Quantum free energy of a well with a radial quartic term at T = 1/3

With ħ and Boltzmann's constant 1, H = (p_x² + p_y²)/2 + V on the whole plane, and V = −2x² + 2y² + (1/2)(x² + y²)². Bound F = −T ln Z, where Z = tr e^(−H/T).

Bounds are rounded outwards (lower ones down, upper ones up), and the gaps between them come from the printed numbers, unless stated otherwise.

Expanded, V = (1/2)x⁴ + x²y² + (1/2)y⁴ − 2x² + 2y².

Take a Gaussian state centred at (21/20, 0) with covariances [1/4, 0; 0, 7/40] in position and [1, 0; 0, 10/7] in momentum. By Wick, ⟨x⁴⟩ ≈ 3.0568, ⟨x²y²⟩ ≈ 0.2367, ⟨y⁴⟩ ≈ 0.09188, ⟨x²⟩ ≈ 1.3525 and ⟨y²⟩ ≈ 0.1750, so ⟨H⟩ ≈ 1.2143 + 1.5284 + 0.2367 + 0.0459 − 2.7050 + 0.3500 ≈ 0.6703. The covariances' product has eigenvalues (n + ½)² = 1/4, 1/4, and those Bose occupations give the entropy S = Σ[(n + 1)ln(n + 1) − n ln n] = 0. Any state has ⟨H⟩ − TS ≥ F (Gibbs–Bogoliubov), so F ≤ 0.6703.

Oscillator states |n,m⟩ of frequencies 8/9 and 8/3 have ⟨H⟩ ≈ 0.94922n² + 0.42188nm + 0.10547m² − 0.64540n + 2.3997m + 0.77170, whose lowest values are 0.772, 1.076, 3.277, 3.278, 4.003, 5.993. By Peierls's inequality their Boltzmann factors sum to at most Z, so all those with n, m ≤ 17 together give F ≤ 0.6589.

From below, V = (1/9)x² + (37/9)y² − 361/162 + P with P = (1/2)(x² + y² − 19/9)² ≥ 0. Dropping P lowers every level, and leaves a harmonic well with floor −361/162 and ω² = 2/9, 74/9. The floor plus Σ T ln(2 sinh(ω/2T)), about −2.22840 + 0.14285 + 1.43366, gives F ≥ −0.6519.

Golden–Thompson, tr e^(A+B) ≤ tr e^A e^B, puts F above its classical value: Z ≤ (T/2π) ∫e^(−V/T). The first factor is 0.05305, and interval arithmetic puts the integral at most 222.92, so F ≥ −0.8235.

Jensen's inequality for paths about their centroid (Feynman–Hibbs) smears V with variance 1/(12T) = 1/4 into (1/2)x⁴ + x²y² + (1/2)y⁴ − x² + 3y² + 1/4. The same formula then bounds Z from below, with an integral of at least 1.8116, so F ≤ 0.7808.

Another split, picked for its gap in a larger basis, is V = (3/2)x² + (11/2)y² − 49/8 + P with P = (1/2)(x² + y² − 7/2)². Now keep P, and let Π project on the harmonic well's states of few quanta. The levels of ΠHΠ bound F from above. Replacing P by the smaller PΠ(ΠPΠ)⁻¹ΠP (Bazley–Fox) bounds it from below, and changes only finitely many harmonic levels, so the rest sum exactly. Gaps are relative to the estimated mean energy above V's minimum, Δ ≈ 2.56.
quanta | states | F ≥ | F ≤ | gap/Δ | time
1 | 3 | −0.556 | 1.075 | 64% | <0.01 s
2 | 6 | 0.186 | 0.528 | 13% | <0.01 s
4 | 15 | 0.348 | 0.380 | 1.3% | <0.01 s
6 | 28 | 0.355 | 0.367 | 0.47% | <0.01 s
8 | 45 | 0.3574 | 0.3593 | 0.074% | 0.01 s
12 | 91 | 0.35794 | 0.35806 | 0.0047% | 0.02 s
16 | 153 | 0.3579684 | 0.3579718 | 0.00013% | 0.05 s
22 | 276 | 0.3579690 | 0.3579692 | 7.8×10⁻⁶% | 0.2 s
With 15 states the first levels lie in [0.45, 0.49], [0.77, 0.81], [2.26, 2.36], [3.11, 3.16], [3.54, 3.66], [3.61, 4.21]. With the first split, 45 states would leave an unrounded gap of 8.8% of Δ.

These are the bounds on F over a range of temperatures, with each simple method's parameters chosen anew.
T | harmonic: F ≥ | classical: F ≥ | 276 states | Gaussian: F ≤ | Peierls: F ≤ | Hibbs: F ≤
2/3 | −0.990 | −0.616 | [0.105, 0.106] | 0.524 | 0.406 | 0.205
1/3 | −0.652 | −0.824 | [0.357, 0.358] | 0.671 | 0.659 | 0.781
1/6 | −0.547 | −1.176 | [0.445, 0.446] | 0.671 | 0.669 | 1.726
1/12 | −0.521 | −1.472 | [0.466, 0.467] | 0.671 | 0.669 | 4.577